Moment bounds for a dimer of edge-sharing t₂g ions with nine electrons

The cluster has six orbitals and nine electrons, with model parameters in eV:
- ions A and B: orbitals xz, yz and xy at ε = 0; U = 4, J = 0.8
Each atom has Σ εᵢnᵢ + U Σ nᵢ↑nᵢ↓, plus Kanamori's (U − 5J/2)nᵢnⱼ − 2J Sᵢ·Sⱼ + J(c†ᵢ↑c†ᵢ↓cⱼ↓cⱼ↑ + h.c.) for each pair of its orbitals. The hopping −t Σσ (c†ᵢσ cⱼσ + h.c.) has t = 0.2 for A(xy)–B(xy); t = −0.2 for A(xz)–B(yz) and A(yz)–B(xz).

E(S) is this finite model's lowest energy with total spin S, measured from 37.6 eV, the rounded minimum without hopping. Do high-degree operators on single atoms or bilinears between atoms give the better lower bound?

Bounds are rounded outwards (lower ones down, upper ones up, after a tiny safety margin that can shift even round values). Gaps and percentages come from the printed numbers, and those marked ≤ are rounded up.

Writing n(s) for n electrons with spin s, the interacting atoms have these lowest energies at and near their fillings:
- A and B: 3(1/2) at 7.2; 3(3/2) at 4.8; 4(0) at 15.2; 4(1) at 13.6; 5(1/2) at 24; 6(0) at 36

Without hopping, a lowest state has 4(1) on A and 5(1/2) on B, at 13.6 + 24. With it, numerical eigenvectors give E(1/2) ≤ −0.19999 and E(3/2) ≤ −0.43303. For certified lower bounds we minimize ⟨H⟩ over symmetric moments that make ⟨X†Y⟩ positive semidefinite for X and Y in one list for the whole cluster, in a state annihilated by Σnᵢ − 9, by the total Sᶻ − S and S⁺, and by operators that lead to an impossible sector. The list always has 1, c, c† and the bilinears within each atom.

One route adds the bilinears between atoms, which gives the D, Q and G conditions. The other makes each interacting atom's density matrix positive, and adds the spin-½ parts of its cubic operators c†cc and quintic ones c†c†ccc, with adjoints, in which just one orbital, a hopping one, appears an odd number of times. For example, with A's orbitals numbered in order, the commutator of c₁↑ with that atom's energy is 4n₁↓c₁↑ + 1.6n₂↑c₁↑ + 2.4n₂↓c₁↑ − 0.8S⁻₂c₁↓ + 0.8c†₁↓c₂↓c₂↑ + 1.6n₃↑c₁↑ + 2.4n₃↓c₁↑ − 0.8S⁻₃c₁↓ + 0.8c†₁↓c₃↓c₃↑. Spin dressing adds Sᶻc↑ + S⁻c↓, with an ion's spin and another atom's hopping electron.

constraints | moments for each S | seconds | E(1/2) ≥ | E(3/2) ≥ | gap/|E(3/2)|
atomic density matrices | 106, 106 | 0.3 | −0.601 | −0.601 | 39%
those + cubic | 216, 216 | 1.0 | −0.577 | −0.4900 | 13%
those + cubic + quintic | 1254, 1254 | 26 | −0.508 | −0.43304 | ≤0.01%
DQG | 96, 96 | 0.4 | −0.485 | −0.590 | 36%
DQG + atomic density matrices | 134, 134 | 0.5 | −0.2114 | −0.4899 | 13%
both routes | 1260, 1260 | 47 | −0.2097 | −0.43304 | ≤0.01%
both + spin dressing | 1368, 1368 | 38 | −0.2094 | −0.43304 | ≤0.01%

For the quartet, which hopping takes down to −0.433 eV, the atomic route ends within 0.01 meV, while DQG leaves 156.97 meV. The trial states put the doublet 233.04 meV above the quartet, and the table proves at least 223.63 meV. These are some uncertified optimal moments for S = 3/2, each rounded on its own, where a hop is Σσ (c†c + h.c.).

mean of | first row | with cubic | DQG | last row | trial state, symmetrized
electrons in A(xz) | 1.500 | 1.500 | 1.500 | 1.500 | 1.500
electrons in A(xy) | 1.500 | 1.500 | 1.500 | 1.500 | 1.500
spin squared on A | 1.375 | 1.375 | 1.335 | 1.379 | 1.379
hop A(xz)–B(yz) | −1.000 | −0.817 | −0.551 | −0.770 | −0.770
hop A(xy)–B(xy) | 1.000 | 0.817 | 0.551 | 0.770 | 0.770
spin product of A and B | 0.500 | 0.500 | 0.540 | 0.495 | 0.495

Scaling every hopping changes the comparison as follows.

S | factor | E(S) ≤ | with cubic | gap | DQG | gap
1/2 | 0.25 | −0.0499 | −0.1441 | 189% | −0.406 | 714%
1/2 | 0.5 | −0.0999 | −0.289 | 189% | −0.422 | 322%
1/2 | 2 | −0.4638 | −1.153 | 149% | −0.719 | 55%
1/2 | 4 | −1.2990 | −2.313 | 78% | −1.467 | 13%
3/2 | 0.25 | −0.1022 | −0.1225 | 20% | −0.414 | 305%
3/2 | 0.5 | −0.2088 | −0.2450 | 17% | −0.454 | 117%
3/2 | 2 | −0.9166 | −0.9799 | 6.9% | −0.9904 | 8.1%
3/2 | 4 | −1.9712 | −1.9951 | 1.2% | −1.9951 | 1.2%